Can He₂H⁴⁺ as a bent triatomic hold together at any size?

Nuclei 1–3, of charges 2, 1, 2, are fixed in the xy plane with R₁₂ = a, R₂₃ = 1.5a and an angle of 45° at 2, which the x axis bisects. An electron in ℝ³, at distances r₁, r₂, r₃ from them, has H = −½Δ − 2/r₁ − 1/r₂ − 2/r₃ in atomic units. Does its ground energy E(a), plus the nuclear repulsion, ever fall below He⁺'s −2? If the charges are multiplied by t, below which t* does some size fall under the scaled atom's −2t²?

Bounds are rounded outwards (lower ones down, upper ones up), with coefficients of −1/a² rounded up and sizes after "up to" rounded down. The gap comes from the printed bounds.

The point group is Cs, and no two sites are equivalent. The repulsion is u/a with u = 2/1 + 4/1.06 + 2/1.5, which with exact distances is between 7.09 and 7.10. So He₂H⁴⁺ can be bound only where B = a(−2 − E) exceeds u.

Large a. For any vector field F, ‖∇ψ + Fψ‖² ≥ 0 shows that E is above the least value of W = potential + ½div F − ½F². Take F radial, of size Z(1 − r²/(0.5a)²), within 0.5a of each nucleus Z, and zero elsewhere. There the other charges Z′, at distances xa, attract by at most Φ/a + Gr/a², with Φ = Σ Z′/x and G = Σ Z′/(x(x − 0.5)). So W ≥ −Z²/2 − Φ/a − Gr/a² + (Z²r²/2 − 2Zr)/(0.5a)². Minimizing over r leaves −Z²/2 − Φ/a − (2 + 0.25G/Z)²/(0.5a²). Outside, W is harmonic, and it jumps up on leaving a sphere, so it is no lower. With exact distances and Φ and G rounded up, E is above the least of these:
site 1: Φ = 1/1 + 2/1.06 ≈ 2.89 and G = 1/(1×0.5) + 2/(1.06×0.562) ≈ 5.35, giving −2 − 2.89/a − 14.3/a²;
site 2: Φ = 2/1 + 2/1.5 ≈ 3.34 and G = 2/(1×0.5) + 2/(1.5×1) ≈ 5.34, giving −0.5 − 3.34/a − 22.3/a²;
site 3: Φ = 2/1.06 + 1/1.5 ≈ 2.55 and G = 2/(1.06×0.562) + 1/(1.5×1) ≈ 4.02, giving −2 − 2.55/a − 12.6/a².

Small a. E rises with a (Lieb–Simon) from the united atom's −12.5, so B ≤ u up to a = 7.09/10.5 ≥ 0.67. Birman–Schwinger floors carry that on. They keep 3 shells of Sturmians a site, and overstate the attraction by giving all later shells the next one's strength, 1/4:
E(0.67) ≥ −6.47 covers a ≤ 7.09/4.47, so up to 1.5.
E(1.5) ≥ −4.35 covers a ≤ 7.09/2.35, so up to 3.
E(3) ≥ −3.8 covers a ≤ 7.09/1.8, so up to 3.9.
From 3.9 on, the large-a formula gives B ≤ 6.6 ≤ 7.09. So no size of this He₂H⁴⁺ is bound. With 1 and 2 shells the steps only get to 1.6 and 2.8. It takes 3 steps with 3 shells (50 ms) and 3 steps with 4 shells (60 ms).

Charges times t, at size a/t, have t² times the energy and t³ times the repulsion, so t* = sup B/u. (Below it the cluster beats one atom and bare nuclei, though it may still break up in other ways.) The floors below use 12 shells, or where starred Neumann bracketing with a sphere around each nucleus. Between rows E rises, and a²E lies above its chord, being a minimum of functions linear in a. That gives a ceiling on B throughout the stretch from the row before. The last column, from Gaussians, is uncertified.
a | E ≥ | B ≤ | B ≤, throughout | B ≈
0.25 | −9.557 | 1.89 | 2.39 | 1.89
0.5 | −7.366 | 2.69 | 2.69 | 2.68
0.75 | −6.049 | 3.04 | 3.04 | 3.03
1 | −5.186 | 3.19 | 3.19 | 3.18
1.25 | −4.582 | 3.23 | 3.24 | 3.22
1.5 | −4.141 | 3.22 | 3.25 | 3.20
2 | −3.558 | 3.12 | 3.25 | 3.09
2.5 | −3.214 | 3.04 | 3.14 | 2.99
3 | −3.003 | 3.01 | 3.07 | 2.93
4 | −2.771 | 3.09 | 3.20 | 2.89
5 | −2.648 | 3.24 | 3.30 | 2.89
6 | −2.576 | 3.46 | 3.48 | 2.89
7.5 | −2.520 | 3.90 | 3.93 | 2.88
10 | −2.408* | 4.08 | 4.37 | 2.88
Beyond 10, the large-a formula gives B ≤ 4.32. At a = 1.25 a Sturmian trial function has E ≤ −4.569, so B reaches 3.21. The ceiling 4.37 comes from 7.5 ≤ a ≤ 10, where B is really about 2.88, so most of the slack there is in the floors. So 3.21/7.1 ≤ t* ≤ 4.37/7.09, or t* is in [0.452, 0.617], a gap of 37% of the lower end.